Ground-state bootstrap of a loop of three Josephson junctions

Superconducting islands 1 and 2 and the ground, 0, are joined by the junctions 1–0, 1–2 (flux phase π) and 2–0 (area 0.5). A junction of the default area, 1, has capacitance C and Josephson energy 2, in units of e²/2C. H = 4nᵀc⁻¹n + V, where c is the capacitance matrix in units of C, nⱼ = −i ∂/∂φⱼ counts Cooper pairs, with no cut-off, and
  V = −2 cos φ₁ − cos φ₂ + 2 cos(φ₁ − φ₂).
Bound the ground energy E₀ on both sides.

Bounds, including derived ones, are rounded outwards (lower ones down, upper ones up). Gaps and growth factors come from the printed numbers.

Here c = [2, −1; −1, 1.5], so the charging energy is 3n₁² + 4n₁n₂ + 4n₂². The ground state is invariant under (φ₁, φ₂) → (−φ₁, −φ₂). For an angle θ, write i[H, θ] = 2κm with [θ, m] = i, and V′ = i[m, V]. The stationarity of m sin tθ is the recursion 2κt⟨m cos tθ m⟩ = ⟨V′ sin tθ⟩ − ½κt³⟨cos tθ⟩. For instance, at t = 1:
  θ = φ₁: κ = 3, m = (3n₁ + 2n₂)/3, V′ = (6 sin φ₁ + 2 sin φ₂ − 2 sin(φ₁ − φ₂))/3
    ⟨m cos θ m⟩ = (6 − 9⟨cos φ₁⟩ − 2⟨cos φ₂⟩ − 6⟨cos 2φ₁⟩ − 2⟨cos(φ₁ + φ₂)⟩ + 2⟨cos(φ₁ − φ₂)⟩ + 2⟨cos(2φ₁ − φ₂)⟩)/36
  θ = φ₁ − φ₂: κ = 3, m = (n₁ − 2n₂)/3, V′ = (2 sin φ₁ − 2 sin φ₂ − 6 sin(φ₁ − φ₂))/3
    ⟨m cos θ m⟩ = (−6 + 2⟨cos φ₁⟩ + 2⟨cos φ₂⟩ − 9⟨cos(φ₁ − φ₂)⟩ − 2⟨cos(2φ₁ − φ₂)⟩ − 2⟨cos(φ₁ − 2φ₂)⟩ + 6⟨cos(2φ₁ − 2φ₂)⟩)/36
  θ = φ₂: κ = 4, m = 0.5n₁ + n₂, V′ = sin φ₁ + sin φ₂ + sin(φ₁ − φ₂)
    ⟨m cos θ m⟩ = (1 − ⟨cos φ₁⟩ − 4⟨cos φ₂⟩ − ⟨cos(φ₁ + φ₂)⟩ + ⟨cos(φ₁ − φ₂)⟩ − ⟨cos 2φ₂⟩ + ⟨cos(φ₁ − 2φ₂)⟩)/16

For a real periodic F, H is the local energy ε = (H exp F)/exp F plus a positive form in the operators ∂ⱼ − ∂ⱼF. Take
  F = 0.4 cos φ₁ + 0.13 cos φ₂ − 0.4 cos(φ₁ − φ₂)
  ∂₁F = −0.4 sin φ₁ + 0.4 sin(φ₁ − φ₂)
  ∂₂F = −0.13 sin φ₂ − 0.4 sin(φ₁ − φ₂)
  ε = −0.5138 − 0.696 cos φ₁ − 0.32 cos φ₂ + 0.24 cos 2φ₁ + 0.104 cos(φ₁ + φ₂) + 0.696 cos(φ₁ − φ₂) + 0.0338 cos 2φ₂ − 0.16 cos(2φ₁ − φ₂) − 0.104 cos(φ₁ − 2φ₂) + 0.24 cos(2φ₁ − 2φ₂)
A sum of squares proves ε ≥ −1.31, so E₀ ≥ −1.31. With more harmonics,
  F = 0.48 cos φ₁ + 0.13 cos φ₂ − 0.02 cos 2φ₁ − 0.48 cos(φ₁ − φ₂) + 0.01 cos(2φ₁ − φ₂) − 0.02 cos(2φ₁ − 2φ₂)
  ε = −0.7302 − 0.3584 cos φ₁ − 0.2464 cos φ₂ + 0.1056 cos 2φ₁ + 0.1056 cos(φ₁ + φ₂) + 0.3584 cos(φ₁ − φ₂) + 0.0322 cos 2φ₂ − 0.0576 cos 3φ₁ − 0.0104 cos(2φ₁ + φ₂) − 0.1296 cos(2φ₁ − φ₂) − 0.1056 cos(φ₁ − 2φ₂) + 0.0024 cos 4φ₁ + 0.0384 cos(3φ₁ − φ₂) + 0.1056 cos(2φ₁ − 2φ₂) − 0.0016 cos(4φ₁ − φ₂) − 0.0384 cos(3φ₁ − 2φ₂) − 0.0104 cos(2φ₁ − 3φ₂) + 0.002 cos(4φ₁ − 2φ₂) + 0.0576 cos(3φ₁ − 3φ₂) − 0.0016 cos(4φ₁ − 3φ₂) + 0.0024 cos(4φ₁ − 4φ₂)
Now ε ≥ −1.21, so E₀ ≥ −1.21.

At level L, an operator O combines products of up to L of V's exponentials, and of up to L − 1 with one nⱼ. Every state has ⟨O†O⟩ ≥ 0, and the ground state is stationary and has ⟨O†[H, O]⟩ ≥ 0 too. The least and greatest ⟨H⟩ that they allow bound E₀, by exactly checked semidefinite duals. The gap is from the lower bound to the best trial energy, relative to the energy gained from V, −E₀ ≈ 0.963.

L | operators | lower, from ⟨O†O⟩ alone | lower | upper | gap | seconds
1 | 9 | −1.305 | −1.096 | none | 0.14 | 0.07
2 | 33 | −0.981 | −0.96324 | 0.027 | 7.0×10⁻⁴ | 0.4
3 | 75 | −0.96331 | −0.96256224 | −0.288 | 3.6×10⁻⁷ | 5

Trial states give E₀ ≤ −0.572 (a product state) and E₀ ≤ −0.96256189 (all |nⱼ| ≤ 15). The bootstrap's upper bound can't pass about −0.44, the ground energy with n shifted by (0, 0.5), whose commutators are the same. With constraints left out at level 2:

restriction | lower | distance from the best trial energy grows by
only multiples of one term's angle | −0.9641 | ×2.3
⟨O†[H, O]⟩ ≥ 0 only at level 1, stationarity kept | −0.978 | ×23
no new operator uses φ₁ | −0.997 | ×51
no new operator uses φ₁ − φ₂ | −0.997 | ×51
no new operator uses φ₂ | −0.9682 | ×8.3

The constraints bound other means too. The last two columns are uncertified.

mean of | certified at level 2, with ⟨H⟩ ≤ the trial energy | an optimum of ⟨O†O⟩ ≥ 0 at level 1 | product state
cos φ₁ | [0.402, 0.420] | 0.49 | 0.50
cos(φ₁ − φ₂) | [−0.420, −0.402] | −0.49 | −0.00082
cos φ₂ | [−0.081, −0.065] | −0.10 | −0.0016
n₁² | [0.202, 0.213] | 0.20 | 0.14
n₁n₂ | [−0.1083, −0.0994] | −0.098 | 0 within 10⁻⁴
n₂² | [0.0961, 0.1045] | 0.092 | 0 within 10⁻⁴

The mean of −cos φ₂ is provably positive, so that term is frustrated. O = −sin φ₁ + 0.5 sin φ₂ − sin(φ₁ − φ₂) has zero mean, ⟨O[H, O]⟩ ≤ 4.265 and ⟨O²⟩ ≥ 1.576, so E₁ − E₀ ≤ 2.707 (diagonalization gives 2.522). With a flux phase of 0 on junction 1–2 instead, level 2 and a trial state put E₀ in [−1.5532, −1.5505], lower by at least 0.587. With a flux phase of π/2 on junction 1–2 instead, level 2 and a trial state put E₀ in [−1.2908, −1.2893], lower by at least 0.326. Second-order perturbation theory gives −1.458, which is provably too low.